Onsager's lower bound for Cr¹⁴⁺

Cr¹⁴⁺ (neon-like chromium) has 10 electrons and a fixed nucleus, with H = Σᵢ(−½∇ᵢ² − 24/rᵢ) + W (continuum, nonrelativistic, atomic units), where W sums 1/rᵢⱼ over 45 pairs. Bound its lowest energy E by replacing W with a one-electron potential.

Bounds are rounded outwards (lower ones down, upper ones up). Gaps and percentages come from the printed numbers.

The Hartree–Fock determinant 1s² 2s² 2p⁶ ¹S gives E ≤ −957.2. Its repulsion, 178.7, is a spherical Hartree energy of 215.5 less X = 36.8 for exchange and self-interaction. Dropping W leaves hydrogenic shells with 2 and 8 electrons, so E ≥ −24²(2/2 + 8/8) = −1152.0.

Smear each electron into a unit cloud ∝ exp(−|x − xᵢ|²/s²). By Newton's theorem two clouds repel by at most 1/rᵢⱼ, and the 10 clouds minus any screening charge σ have positive Coulomb energy, a square that we drop. If σ is a sum of Gaussians with charges q and radii a,

W ≥ Σᵢu(rᵢ) − D,  u(r) = Σq erf(r/√(a² + s²))/r − 1/(√(2π)s),  D = ΣΣqq′/√(π(a² + a′²)).

The electrons are now independent, so E is at least the sum of the 10 lowest levels of −½∇² − 24/r + u, less D. One Gaussian, with q = 9.6, a = 0.2 and s = 0.096, makes u = 9.6 erf(r/√0.049216)/r − 1/(0.096√(2π)) and D = 9.6²/(0.2√(2π)) ≤ 183.84. Sturm counts bound the levels from below, per electron: 1s² −244.95, 2s² −42.83, 2p⁶ −39.72, so E ≥ −813.88 − 183.84 ≥ −997.8.

Mean radii run from 0.064 to 0.29, so let each electron take, at each r, the allowed s that makes u largest. Each row refits the parameters (the first four rows start from the later ones), and its gap is measured from −957.2.

Gaussians in σ | total charge | allowed widths | E ≥ | gap | gap/X | seconds
1 | 9.6 | 0.096 | −997.8 | 40.6 | 1.10 | 0.7
3 | 10 | 0.093 | −996.8 | 39.6 | 1.08 | 0.4
3 | 10 | 0.064, 0.13 | −991.3 | 34.1 | 0.927 | 0.6
3 | 9.99 | 0.056, 0.096, 0.16 | −989.7 | 32.5 | 0.883 | 0.4
1 | 9.23 | all | −991.9 | 34.7 | 0.943 | 0.4
2 | 9.86 | all | −988.2 | 31.0 | 0.842 | 0.6
3 | 9.96 | all | −988.1 | 30.9 | 0.840 | 2

Of the first row's gap, more Gaussians alone remove 2.5%, free widths alone 15%, and both 24%.

With the single width 0.093, (q, a) = (1.16, 0.096), (3.93, 0.18), (4.91, 0.28) gives D ≤ 186.52 and, per electron, the lower bounds 1s² −243.85, 2s² −42.66, 2p⁶ −39.54, so E ≥ −810.26 − 186.52 ≥ −996.8.

The last row's (q, a) = (1.56, 0.062), (3.86, 0.17), (4.54, 0.31) gives D ≤ 195.91 (the unrounded sum of self-energies near 15.7, 35.0, 26.5 and cross terms near 37.5, 25.3, 55.9). At a few radii, with one term for each Gaussian and the smeared electron's self-energy last, adding the terms as rounded:

r | best s | u(r) | screened charge 24 − ru
0.05 | 0.050 | 19.5 + 23.9 + 16.2 − 8.0 = 51.6 | 21.4
0.1 | 0.066 | 13.8 + 21.7 + 15.6 − 6.0 = 45.1 | 19.5
0.2 | 0.10 | 7.7 + 16.4 + 14.0 − 4.0 = 34.1 | 17.2
0.5 | 0.24 | 3.11 + 7.59 + 8.43 − 1.66 = 17.47 | 15.3

Its lowest levels, beside those of the bare nucleus:

subshell | electrons | −24²/2n² | level ≥ | running sum
1s | 2 | −288 | −238.24 | −476.48
2s | 2 | −72.0 | −41.80 | −560.08
2p | 6 | −72.0 | −38.68 | −792.16

So E ≥ −792.16 − 195.91 ≥ −988.1, and the gap of 30.9 is 3.2% of the upper bound's size and 17% of the repulsion. Deleting each Gaussian in turn, without refitting, costs 14, 37 and 27.

Evaluating each step in the determinant splits the gap (uncertified):

source | first row | last row
smearing | 21.5 | 14.5
square: clouds about their mean | 17.4 | 15.9
square: that mean minus σ | 0.9 | 0.1
the rest: orbital relaxation, mesh and rounding | 0.8 | 0.4

The hole energy, u minus the potential of σ, stands in for exchange. Per electron:

orbital | ⟨r⟩ | s there | exchange | hole energy | ratio
1s | 0.064 | 0.054 | −7.94 | −11.9 | 1.5
2s | 0.29 | 0.14 | −2.71 | −4.75 | 1.8
2p | 0.26 | 0.13 | −2.58 | −5.30 | 2.1

Summed over the determinant's electrons, hole energies overshoot exchange by 7.9 and 20 in shells n = 1 and 2. The gap is 83% of the 2p orbital's binding energy, 37.2.